Euler–Rayleigh sums for a confined well in three dimensions

(a) A particle in three dimensions is kept in r < 1, with ∂ψ/∂n = −4ψ at r = 1. It has H = p² − λv, with ħ = 1 and v = 1 − r. Enclose the coupling λ₁ above which it has a negative level. Also bound the next such coupling λ₂ with the same symmetry.
(b) As in (a), with v = 1 − r⁴.

Bounds are rounded outwards (lower ones down, upper ones up). Gaps and percentages come from the rounded numbers as printed.

(a) The lowest state f is radial. Here ∇²f = f″ + 2f′/r, with weight r². The wall sets f′(1) = −4f(1). The regular solution of −∇²f = λvf is Σ(−λ)ᵏfₖ, with f₀ = 1, and each rⁿ in vfₖ puts rⁿ⁺²/((n + 2)(n + 3)) into fₖ₊₁. With cₖ = fₖ(1) + fₖ′(1)/4, Σ(−λ)ᵏcₖ is entire of order ½ and equals Π(1 − λ/λⱼ). Newton's identities give sₖ = Σλⱼ⁻ᵏ, and sₖ^(−1/k) < λ₁ < sₖ₋₁/sₖ.

Order 1:
  f₁ = r²/6 − r³/12
  c₁ = 1/4 − 7/48 = 5/48
  s₁ = c₁ = 5/48
so λ₁ ≥ 9.6.

Order 2:
  f₂ = r⁴/120 − r⁵/120 + r⁶/504
  c₂ = 1/60 − 3/160 + 5/1008 = 29/10080
  s₂ = c₁s₁ − 2c₂ = 25/2304 − 29/5040 = 137/26880
so λ₁ ≥ 14 and λ₁ ≤ 20.44.

Order 3:
  f₃ = r⁶/5040 − r⁷/3360 + 13r⁸/90720 − r⁹/45360
  c₃ = 1/2016 − 11/13440 + 13/30240 − 13/181440 = 13/362880
  s₃ = c₁s₂ − c₂s₁ + 3c₃ = 137/258048 − 29/96768 + 13/120960 = 437/1290240
so λ₁ ≥ 14.345 and λ₁ ≤ 15.049.

So 14.345 ≤ λ₁ ≤ 15.049, a gap of 4.9% of λ₁ itself. Numerically (uncertified) λ₁ ≈ 14.3943. On the same scale the lower bounds 9.600, 14.000 and 14.345 miss it by 33%, 2.7% and 0.34%, and the upper bounds 20.440 and 15.049 by 42% and 4.5%.

Removing the first term from s₂, which works best, gives λ₂ ≥ (137/26880 − 1/15.049²)^(−1/2) ≥ 38.3, against about 68.4 (uncertified).

(b) Order 1:
  f₁ = r²/6 − r⁶/42
  c₁ = 1/4 − 5/84 = 4/21
  s₁ = c₁ = 4/21
so λ₁ ≥ 5.25.

Order 2:
  f₂ = r⁴/120 − r⁸/378 + r¹²/6552
  c₂ = 1/60 − 1/126 + 1/1638 = 17/1820
  s₂ = c₁s₁ − 2c₂ = 16/441 − 17/910 = 1009/57330
so λ₁ ≥ 7.53 and λ₁ ≤ 10.83.

Order 3:
  f₃ = r⁶/5040 − 83r¹⁰/831600 + 11r¹⁴/825552 − r¹⁸/2240784
  c₃ = 1/2016 − 83/237600 + 11/183456 − 11/4481568 = 55054/269594325
  s₃ = c₁s₂ − c₂s₁ + 3c₃ = 2018/601965 − 17/9555 + 55054/89864775 = 152777/69894825
so λ₁ ≥ 7.705 and λ₁ ≤ 8.052.

So 7.705 ≤ λ₁ ≤ 8.052, a gap of 4.5% of λ₁ itself. Numerically (uncertified) λ₁ ≈ 7.7283. On the same scale the lower bounds 5.250, 7.530 and 7.705 miss it by 32%, 2.6% and 0.30%, and the upper bounds 10.830 and 8.052 by 40% and 4.2%.

Removing the first term from s₂, which works best, gives λ₂ ≥ (1009/57330 − 1/8.052²)^(−1/2) ≥ 21.4, against about 38.3 (uncertified).